The third electron miniband of a CdZnSe/ZnSe superlattice with eight layers in 20 nm

At zero in-plane momentum, an electron's envelope u(z) has H = −(d/dz) p (d/dz) + V, with p = (38.1/m) meV nm² for a relative mass m. These model layers repeat without end:

layer | material | d (nm) | V (meV) | m
1 | ZnSe | 1 | 250 | 0.16
2 | Cd0.3Zn0.7Se | 3 | 0 | 0.14
3 | ZnSe | 1.5 | 250 | 0.16
4 | Cd0.3Zn0.7Se | 3.5 | 0 | 0.14
5 | ZnSe | 2 | 250 | 0.16
6 | Cd0.3Zn0.7Se | 3.5 | 0 | 0.14
7 | ZnSe | 1.5 | 250 | 0.16
8 | Cd0.3Zn0.7Se | 4 | 0 | 0.14

Enclose miniband 3 for all Bloch vectors, in meV.

All bounds are rounded outwards (lower ones down, upper ones up). Widths, gaps and percentages come from the printed bounds.

A free (Neumann) cut lets u jump, so it can only lower the levels. A hard (Dirichlet) one forces u = 0, and can only raise them. Neither leaves any dependence on the Bloch vector. Cutting all eight interfaces leaves boxes with levels V + p(jπ/d)², from j = 0 if free and j = 1 if hard. Here p ≈ 238.125, 272.14, 238.125, 272.14, 238.125, 272.14, 238.125, 272.14 and pπ²/d² ≈ 2350, 298.4, 1045, 219.3, 587.5, 219.3, 1045, 167.9. Rounded outwards, the free levels start 0, 0, 0, 0 and the hard ones 168, 220, 220, 299.

Cutting through the middles of layers 1, 3, 5 and 7 leaves four wells.

between layers | lowest free levels ≥ | lowest hard levels ≤
1 and 3 | 58.8, 276.0 | 149.3
3 and 5 | 59.9, 234.3 | 104.1, 414.8
5 and 7 | 59.9, 234.3 | 104.1, 414.8
7 and 1 | 43.9, 197.9 | 97.7, 391.7

Sorted, these put miniband 3 in [59.9, 104.1] and miniband 4 above 59.9, which doesn't separate them.

Each level is certified by a count. A layer's solution with end values u and w gives ⟨H − E⟩ = a(u² + w²) − 2buw, where q = √(|E − V|/p), a = pq cot qd and b = pq/sin qd (hyperbolic if E < V). Adding these forms gives an exact Schur complement, a cyclic matrix in which neighbouring interfaces couple by −b (the last by +b if u is antiperiodic). So the levels below E number Σ ⌊qd/π⌋, over layers with E > V, plus that matrix's negative pivots (Wittrick–Williams).

By Floquet theory the bottom of miniband 3 is the third periodic level. At E = 79.7, with p and q unrounded in the later columns:

layer | E − V | q | qd | a | b
1 | −170.3 | 0.8457 | 0.846 | 292.36 | 211.94
2 | 79.7 | 0.5412 | 1.623 | −7.77 | 147.48
3 | −170.3 | 0.8457 | 1.269 | 235.97 | 123.00
4 | 79.7 | 0.5412 | 1.894 | −49.34 | 155.32
5 | −170.3 | 0.8457 | 1.691 | 215.53 | 76.82
6 | 79.7 | 0.5412 | 1.894 | −49.34 | 155.32
7 | −170.3 | 0.8457 | 1.269 | 235.97 | 123.00
8 | 79.7 | 0.5412 | 2.165 | −99.44 | 177.70

From the interface before layer 1, the diagonal is 192.92, 284.59, 228.20, 186.63, 166.19, 166.19, 186.63, 136.53 and the corner entry −177.70. These rounded entries have pivots 193, 51.8, −192, 265, 75.3, 87.8, −88.1, 5.0, of the same signs as the exact ones, so the count is 0 + 2 = 2 and the bottom is above 79.7.

The top of miniband 3 is the third antiperiodic level. At E = 90.8:

layer | E − V | q | qd | a | b
1 | −159.2 | 0.8177 | 0.818 | 288.97 | 213.52
2 | 90.8 | 0.5776 | 1.733 | −25.70 | 159.28
3 | −159.2 | 0.8177 | 1.226 | 231.36 | 124.97
4 | 90.8 | 0.5776 | 2.022 | −76.11 | 174.65
5 | −159.2 | 0.8177 | 1.635 | 210.08 | 78.89
6 | 90.8 | 0.5776 | 2.022 | −76.11 | 174.65
7 | −159.2 | 0.8177 | 1.226 | 231.36 | 124.97
8 | 90.8 | 0.5776 | 2.310 | −143.45 | 212.81

From the interface before layer 1, the diagonal is 145.52, 263.27, 205.66, 155.25, 133.97, 133.97, 155.25, 87.91 and the corner entry 212.81. These rounded entries have pivots 146, −50.0, 713, 133, −94.8, 200, 2.5, −214, of the same signs as the exact ones, so the count is 0 + 3 = 3 and the top is below 90.8.

Bisecting on the same count gives the levels for each choice of cut:

cut at | bottom ≥ | top ≤ | excess over the last row's width | time
every interface | 0 | 220 | 1900% | –
every barrier | 59.9 | 104.1 | 302% | 0.5 s
middle of layer 1 only | 77.8 | 96.4 | 69% | 0.1 s on average
middle of layer 2 only | 79.74 | 90.76 | 0.18% | –
middle of layer 3 only | 79.2 | 97.6 | 67% | –
middle of layer 4 only | 74.1 | 105.2 | 183% | –
middle of layer 5 only | 75.9 | 91.4 | 41% | –
middle of layer 6 only | 79.5 | 109.6 | 174% | –
middle of layer 7 only | 76.8 | 95.4 | 69% | –
middle of layer 8 only | 74.1 | 100.6 | 141% | –
no cut | 79.74 | 90.74 | – | 80 ms

The free cut in layer 5 loses about 3.8 at the bottom. Adding γu² just after it and subtracting γu² just before it changes nothing in the uncut crystal, but makes the bound 79.17 at γ = 160, 79.74 at γ = 310 and 79.27 at γ = 620 meV nm. These γ are chosen from the uncut crystal's edge state, as about half, once and twice its p(du/dz)/u ≈ 311 there.

With no cut, the bottom is also at most 79.75 and the top at least 90.73, so the width lies in [10.98, 11.00]. Miniband 2 ends in [74.16, 74.17], so the gap below lies in [5.57, 5.59]. Miniband 4 starts in [109.91, 109.92], so the gap above lies in [19.17, 19.19].